Five neutrons in the 0k17/2 shell with a schematic force: bounds on the lowest I = 45/2 level

Five neutrons occupy one j = 17/2 orbit, a finite basis of 18 states. In MeV,
H = 2 n₀ − 3 n₂ − 2 n₄ + 3 n₆ − n₈ + 2 n₁₀ + 2 n₁₂ + n₁₆,
where n_J counts the pairs of angular momentum J = 0, 2, …, 16. Bound E, the lowest of the seven levels with total spin I = 45/2.

Bounds are rounded outwards (lower ones down, upper ones up), and the certificate's collected terms down. Gaps and percentages come from the printed numbers.

⟨H⟩ depends only on the mean n_J ≥ 0, so minimizing it under any conditions that every state obeys bounds E from below. There are 5·4/2 = 10 pairs, so E ≥ 10·(−3) = −30. Written as a sum over pairs, I² fixes X = 6 n₂ + 20 n₄ + 42 n₆ + 72 n₈ + 110 n₁₀ + 156 n₁₂ + 210 n₁₄ + 272 n₁₆ at I(I + 1) + 5·3·j(j + 1) = 2115/4 + 4845/4 = 1740. These sum rules give −5.30, at n₂ = 30/17 and n₁₄ = 140/17.

The square of the rank-k multipole operator (k = 2, …, 17) can't be negative. Recoupled into pairs, it is G_k = 5 + 2 Σ R_k(J) n_J ≥ 0, with R_k(J) = −18{17/2 17/2 J; 17/2 17/2 k} (a 6j symbol). With v particles unpaired (the seniority), the quasi-spin Casimir gives n₀ = (5 − v)(15 − v)/36. The levels divide into 1 with v = 3 and 6 with v = 5, so n₀ ≤ 2/3.

Of these 17 inequalities the minimum violates four. Each step imposes the violated one that raises the bound most. Bounds come from the unrounded minima.
1. G₃ = 5 − (9044 n₀ + 7091 n₂ + 3241 n₄ − 994 n₆ − 3766 n₈ − 3595 n₁₀ − 329 n₁₂ + 3640 n₁₄ + 1904 n₁₆)/4522 is −4.40 there. Imposing G₃ ≥ 0 gives E ≥ −3.20, at n₂ ≈ 0.3841, n₈ ≈ 2.041 and n₁₄ ≈ 7.575. In its place, G₈ (which was −0.45) would give −5.23, G₁₀ (which was −0.27) would give −5.24 and G₉ (which was −0.047) would give −5.29.
2. G₈ = 5 + (74290 n₀ − 3335 n₂ − 26795 n₄ + 23035 n₆ − 2291 n₈ − 14603 n₁₀ + 21553 n₁₂ − 23888 n₁₄ − 8636 n₁₆)/37145 is −0.032 there. Imposing G₈ ≥ 0 gives E ≥ −3.20, at n₂ ≈ 0.4039, n₈ ≈ 2.037, n₁₄ ≈ 7.503 and n₁₆ ≈ 0.05645. In its place, G₂ (which was −0.034) would give −3.20.
Now all 17 hold. For a certificate, subtract the conditions with rounded multipliers, collect terms, and give all 10 pairs the lowest coefficient:
H ≥ H − 0.475 G₃ − 0.0277 G₈ − 0.013 (X − 1740)
≥ 20.1065 + 2.8946 n₀ − 2.3307 n₂ − 1.8996 n₄ + 2.3324 n₆ − 2.3299 n₈ + 0.2032 n₁₀ − 0.0787 n₁₂ − 2.3299 n₁₄ − 2.3296 n₁₆
≥ 20.1065 − 10·2.3307 ≥ −3.21. The unrounded certificate, which isn't printed, proves the stronger −3.20.
Leaving out one group at a time, the linear program falls to −5.23 without the odd-rank G_k and by just 0.0009 (before rounding) without the even-rank G_k, and can spare seniority.

Trial states in this sector bound E from above. The one of seniority 3, with n_J ≈ 0.67, 0.32, 0.17, 0.42, 0.63, 1.00, 1.36, 2.09, 3.35, gives E ≤ 8.71. One of greatest G₂, with n_J ≈ 0.50, 0.12, 0.58, 0.69, 0.64, 0.83, 1.12, 1.84, 3.68, gives E ≤ 8.51. The best I = 45/2 vector in 30 determinants (6 ms), with n_J ≈ 0.21, 0.14, 0.29, 0.20, 1.56, 0.95, 0.85, 3.21, 2.58, gives E ≤ 4.65. The best vector's excess of 7.86 MeV over −3.21 comes from the certificate's terms (multiplier times value in the unrounded state), led by 2.5339·0.954 for n₁₀ (31%), 2.252·0.855 for n₁₂ (24%), 0.475·2.64 for G₃ (16%), 5.2253·0.210 for n₀ (14%) and 4.6631·0.202 for n₆ (12%).

For O of the form a†a†a† (T1) or a†a†a (T2), the three-body terms of O†O + OO† ≥ 0 cancel, which leaves 46 matrix conditions on the n_J, of size ≤ 9. Step 2 violates 16, above all T2 at rank 3/2. That one implies 206 n₀ + 11 n₂ − 26 n₄ + 83 n₆ + 37 n₈ + 32 n₁₀ + 76 n₁₂ − 37 n₁₄ + 3 n₁₆ ≥ 0, where step 2 has −198, and this cut alone gives −3.14. With all 46, a minimum (uncertified) has n_J ≈ 0.00, 0.80, 0.77, 0.00, 2.04, 0.00, 0.33, 2.01, 4.04.
conditions | E ≥ | gap | time
sum rules | −5.30 | 166% | <1 ms
linear program | −3.20 | 131% | 2 ms
+ T1 | −3.20 | 131% | 30 ms
+ T2 | −1.31 | 99% | 90 ms
Gaps to the upper bound are shares of the 6 MeV spread of the pair energies. So −1.31 ≤ E ≤ 4.65 MeV, with the lower bound from the T2 row, whose own certificate isn't printed.

Adding ⟨H⟩ ≤ 4.65 and extremizing each n_J encloses its mean in the true lowest state.
J | linear program | + T1, T2
0 | 0.00 to 0.67 | 0.00 to 0.67
2 | 0.00 to 2.00 | 0.00 to 1.47
4 | 0.00 to 3.15 | 0.00 to 2.22
6 | 0.00 to 1.68 | 0.00 to 1.40
8 | 0.00 to 3.86 | 0.00 to 2.98
10 | 0.00 to 2.85 | 0.00 to 2.22
12 | 0.00 to 3.44 | 0.00 to 3.08
14 | 0.00 to 7.65 | 0.82 to 5.24
16 | 0.00 to 6.01 | 1.06 to 4.43